A moment bootstrap for the spinless t–V model on a two-dimensional net with triangles, hexagons and three sites per cell at n = 1/2

Spinless fermions move on an infinite two-dimensional lattice with sites A, B and C in each cell. Each cell's bonds, with the far end's cell offset in brackets, are of three types:
  α: A–B, B–A(1,0)
  β: A–C, C–A(1,1)
  γ: A–A(1,1)
Coordination numbers are 6 for A, and 2 for B and C.

  H = Σ_bonds [−t T_ij + V q_i q_j],

with T_ij = c†_i c_j + h.c. and q_i = n_i − ½. Here t = 1 and V = 3. There are n = 1/2 fermions per site, or 3/2 per cell, and e is the ground-state energy per site. Which families of operators raise the lower bound on e most?

Bounds on e are rounded outwards (lower ones down, upper ones up). Gaps and percentages come from the rounded bounds.

For any operators O_a, the matrix ⟨O_a† O_b⟩ is positive semidefinite. The expectation values (moments) of a ground state averaged over the symmetries of H obey this. So the least energy of all symmetric moments that do, and that have the given density, is a lower bound, which a sum of squares certifies. Sites are named by position, so B10 is site B of cell (1,0). The equations of motion
  [c(A11), H] = −[c(A00) + c(C00) + c(B01) + c(B11) + c(C11) + c(A22)] + 3 [q(A00) + q(C00) + q(B01) + q(B11) + q(C11) + q(A22)] c(A11),
  [c(B00), H] = −[c(A00) + c(A10)] + 3 [q(A00) + q(A10)] c(B00),
  [c(C00), H] = −[c(A00) + c(A11)] + 3 [q(A00) + q(A11)] c(C00)
suggest which O to try.

Positive density matrices on single bonds, kept throughout, give e ≥ −2.9167. At that optimum the amplitudes g = ⟨c†_i c_j⟩ around site A have Σg² = 6 × 0.500² ≈ 1.500, above Pauli's limit ⟨n⟩(1 − ⟨n⟩) = 0.500 × 0.500 ≈ 0.250. Operators are taken from windows: those of radius 0 to 2, counted in bonds, around the sites A00 C00 A11 C11 A22 hold 5, 15 and 29 sites. Taking as O every c_i and c†_i in the largest window gives −1.9471.

Upper bounds come from trial states. Uncorrelated sites, filled at random, have energy 0. A Hartree–Fock state in a tripled cell (densities that differ by up to 0.86 on equivalent sites) gives e ≤ −1.0392. Separate strips holding 14/15 of the bonds, in matrix-product states of bond dimension 50, give e ≤ −0.9733. Large domains of trial states with densities 1/3 and 2/3 give e ≤ −1.0800. A gap is the distance from a lower bound to −1.0800, relative to the energy 1.0800 gained over the uncorrelated sites.

Each round now tries every remaining family and keeps the best. One-site operators fill the window of radius 2, and the others that of radius 1, which has 18 bonds. Here a pair i, j is a bond; a triple i, j, k is any three connected sites; l is two bonds from i. Adjoints are included. The 6-site ρ is the density matrix of the sites A00 C00 B01 A11 C11 A22. A ground state also has ⟨[H, O]⟩ = 0, which is tried for number-conserving O of low degree whose equation needs no new moments. Trials above a size limit were skipped. Each entry is the rise of the rounded lower bound, in percent of the distance 0.8671 from −1.9471 to the upper bound, and 0 stands for anything under 0.05.
family | new moments at first | round 1 | round 2 | round 3 | round 4 | round 5
{n_i, c†_i c_j} | 176 | 77.0 | 2.6 | 0.5 | kept | kept
c_i c_j | 34 | 26.1 | 0 | 0 | 0 | 0
q_i c_j | 237 | 86.7 | kept | kept | kept | kept
q_i q_j | 32 | 57.5 | 1.8 | 0 | 0 | 0.1
c†_i c_j c_k | 1355 | 0 | not tried | not tried | not tried | not tried
c_i c_j c_k | 252 | 57.5 | 1.9 | 0 | 0 | 0.2
c†_i c_l | 231 | 0 | 0 | 0 | 0.3 | kept
c_i c_l | 132 | 0 | 0 | 0 | 0 | 0
6-site ρ | 251 | 71.3 | 4.7 | kept | kept | kept
⟨[H, O]⟩ = 0 | 0 | no equations | 0 | 0 | 0.1 | 0.1
Most of what {n_i, c†_i c_j} offered in round 1 is also supplied by q_i c_j. Most of what 6-site ρ offered in round 1 is also supplied by q_i c_j.

In the ladder each row adds to those above it. The last columns are some uncertified means at one optimum. Sums and limits use their unrounded values.
added | moments | largest matrix | seconds for this solve alone | lower bound | gap | T_ij on α | T_ij on β | q_i q_j on β | T_ij on γ | q_i q_j on γ | Σg² | Pauli's limit
bonds only | 9 | 2 | <0.1 | −2.9167 | 170% | 1.000 | 1.000 | −0.250 | 1.000 | −0.250 | 1.500 | 0.250
c_i | 59 | 29 | <0.1 | −1.9471 | 80% | 0.494 | 0.433 | −0.250 | 0.238 | −0.250 | 0.244 | 0.250
q_i c_j | 296 | 65 | 0.2 | −1.1953 | 11% | 0.421 | 0.309 | −0.115 | 0.148 | −0.058 | 0.148 | 0.250
6-site ρ | 500 | 65 | 0.4 | −1.1547 | 6.9% | 0.470 | 0.321 | −0.130 | 0.139 | 0.015 | 0.172 | 0.250
{n_i, c†_i c_j} | 641 | 66 | 0.6 | −1.1503 | 6.5% | 0.455 | 0.327 | −0.132 | 0.143 | 0.020 | 0.167 | 0.250
c†_i c_l | 1082 | 144 | 2 | −1.1477 | 6.3% | 0.451 | 0.325 | −0.132 | 0.138 | 0.022 | 0.164 | 0.250
c_i c_j c_k | 1222 | 144 | 2 | −1.1459 | 6.1% | 0.453 | 0.326 | −0.133 | 0.133 | 0.025 | 0.165 | 0.250

From the bound −1.1459 after round 5, leaving out {n_i, c†_i c_j} costs 0.0088; 6-site ρ costs 0.0065; c†_i c_l costs 0.0044; c_i costs 0.0035; q_i c_j costs 0.0035; c_i c_j c_k costs 0.0018.

The gap 0.0659 of the best bound splits among the terms of H by the difference of their uncertified means:
term | coefficient per site | mean in the bound | in the best trial state | part of the gap
T_ij on α bonds | −2/3 | 0.4528 | 0.3758 | 0.051
q_i q_j on α bonds | 2 | −0.1708 | −0.1603 | 0.021
T_ij on β bonds | −2/3 | 0.3262 | 0.3783 | −0.035
q_i q_j on β bonds | 2 | −0.1326 | −0.1607 | −0.056
T_ij on γ bonds | −1/3 | 0.1331 | 0.0834 | 0.017
q_i q_j on γ bonds | 1 | 0.0245 | 0.0927 | 0.068

Result: −1.1459 ≤ e ≤ −1.0800, a gap of 6.1%. The best single-domain mean-field energy found, −1.0392, is too high by 0.0408 to 0.1067.